Lehmann's bounds on two ¹Σ⁺ levels of NeC¹⁴⁺ at R = 0.25 bohr

Two electrons move in the continuum around fixed nuclei: Ne and C are a distance R apart, where R = 0.25. In atomic units Ĥ = h₁ + h₂ + 1/r₁₂, with h = −∇²/2 − 10/r_Ne − 6/r_C. Energies omit the nuclear repulsion, 60/0.25 = 240. The point group is C∞v, of whose rotations about the z axis only multiples of 45° are used to sort the states. In the sector ¹Σ⁺ (totally symmetric), the levels are E₀ ≤ E₁ ≤ …, with each multiplet counted once. Enclose the lowest few together.

Energy bounds are rounded outwards (lower ones and ρ down, upper ones up), and certified gaps are rounded up. The height above E₀ and its percentage come from the printed bounds.

The states of h below −10.6 are counted by the eigenvalues above 1 of its Birman–Schwinger kernel. Expanding that in 1300 Sturmians, with a bound on the rest, shows that eigenvalue number 15 is at most 0.906, so there are only 14: 6×σ + 3×π + δ. Gaussian orbitals |i⟩ approximate those, and 3×σ + 2×π more allow for correlation. Bounds on their residuals prove h ≥ Σ eᵢ|i⟩⟨i| − 10.6(1 − P), where P projects on all 21. These are the main ones used below, with their radius about the centre of charge, their mean inverse distance from each kind of centre (which shows where they sit) and their e:

orbital | √⟨r²⟩ | ⟨1/r_Ne⟩ | ⟨1/r_C⟩ | e
1σ | 0.179 | 9.63 | 4.86 | −75.674
2σ | 0.290 | 4.68 | 6.45 | −40.629
3σ | 0.538 | 2.91 | 2.18 | −23.861
4σ | 0.76 | 1.89 | 2.20 | −15.998
5σ | 0.66 | 1.98 | 2.03 | −15.039
6σ | 1.1 | 1.42 | 1.18 | −11.622

Without repulsion a configuration has its bare energy, the sum of its e. A state with an electron outside P is only known to lie above −75.674 − 10.6 = −86.274, a ceiling on every bound from these orbitals. Bazley's projection restores part of the repulsion: by Cauchy–Schwarz, 1/r₁₂ is at least the operator that is (Q r₁₂ Q)⁻¹ on a set Q of configurations and 0 elsewhere, so that replacement lowers every level.

Alone in Q, a configuration is lifted by 1/⟨r₁₂⟩, which is less than its true ⟨1/r₁₂⟩, while the others stay at their bare energies. The lowest few are:

sector | configuration | bare | ⟨r₁₂⟩ | bare + 1/⟨r₁₂⟩ | ⟨1/r₁₂⟩
¹Σ⁺ | (1σ)² | −75.674 − 75.674 = −151.348 | 0.2192 | −146.79 | 6.15
¹Σ⁺ | 1σ 2σ | −75.674 − 40.629 = −116.303 | 0.2882 | −112.83 | 4.84
¹Σ⁺ | 1σ 3σ | −75.674 − 23.861 = −99.535 | 0.5085 | −97.57 | 2.74
¹Σ⁺ | 1σ 4σ | −75.674 − 15.998 = −91.672 | 0.7352 | −90.31 | 1.85
¹Σ⁺ | 1σ 5σ | −75.674 − 15.039 = −90.713 | 0.6319 | −89.13 | 1.99
¹Σ⁺ | 1σ 6σ | −75.674 − 11.622 = −87.296 | 1.028 | −86.32 | 1.36
¹Σ⁺ | (2σ)² | −40.629 − 40.629 = −81.258 | 0.3431 | −78.34 | 4.08

That projection supplies a ρ ≤ Eₙ. Take the lowest n Ritz functions ψ of K correlated Gaussians, with upper bounds λ and residuals r = (Ĥ − λ)ψ. If their matrix of (Ĥ − x)(Ĥ − ρ) has k negative eigenvalues, then at least k levels lie between x and ρ, so Eₙ₋ₖ > x. That is Lehmann's bound. Even with half its kinetic energy, h is certified to stay above −128. So with T the electrons' kinetic energy and any s > 0, Ĥ + c ≥ (T + s)/2 for c = 256 + s/2. Dividing the product by Ĥ + c gives a weighted bound, in which (ρ + c)μ takes the place of ‖r‖² when x is near λ, for a certified μ ≥ 2⟨r|(T + s)⁻¹|r⟩. For comparison, "one by one" estimates the gap from applying that to single functions from the top down, each taking as its ρ the better of the result for the level above and Bazley's bound on it.

¹Σ⁺ has 9·10/2 (σ⊗σ) + 5·6/2 (π⊗π) + 1·2/2 (δ⊗δ) = 61 configurations. With Q made from the lowest orbitals:

orbitals | size of Q | E₀ ≥ | E₁ ≥ | E₂ ≥
1 | 1 | −146.786 | −116.303 | −99.535
2 | 3 | −146.634 | −112.725 | −99.535
4 | 4 | −146.606 | −112.722 | −99.535
5 | 7 | −146.495 | −112.715 | −97.471
7 | 16 | −146.466 | −112.572 | −97.456
14 | 28 | −146.426 | −112.562 | −97.362
17 | 39 | −146.356 | −112.215 | −97.343
21 | 61 | −145.868 | −111.976 | −97.033

Take n = 2, ρ = −97.04, s = 50 and c = 281. In brackets is each Ritz value's gap to its weighted lower bound, with both rounded outwards:

K | λ₀ | λ₁ | seconds
8 | −144.524 (6.259) | −110.225 (28.597) | 0.5
16 | −145.188 (1.353) | −111.266 (7.998) | 1.0
32 | −145.303 (0.270) | −111.527 (1.360) | 2.0
64 | −145.328 (0.034) | −111.570 (0.153) | 4.8
128 | −145.3310 (0.0024) | −111.575 (0.013) | 13
256 | −145.33123 (0.00023) | −111.5757 (0.0014) | 46

At K = 256, the certified gaps compare with the estimates from the matrix's diagonal alone:

level | ‖r‖²/(ρ − λ) | unweighted gap | μ(ρ + c)/(ρ − λ) | weighted gap | one by one
E₀ | 65.2/48.29123 ≈ 1.4 | 1.4 | 5.67×10⁻⁵·183.96/48.29123 ≈ 0.00022 | 0.00023 | 0.00028
E₁ | 52.4/14.5357 ≈ 3.6 | 3.7 | 0.000103·183.96/14.5357 ≈ 0.0013 | 0.0014 | 0.0013

level | leading configurations (uncertified) | best enclosure | height above E₀
E₀ | (1σ)² over 99% | [−145.33146, −145.33123] | —
E₁ | 1σ 2σ over 99% | [−111.5771, −111.5757] | [33.75413, 33.75576] (±0.0024%)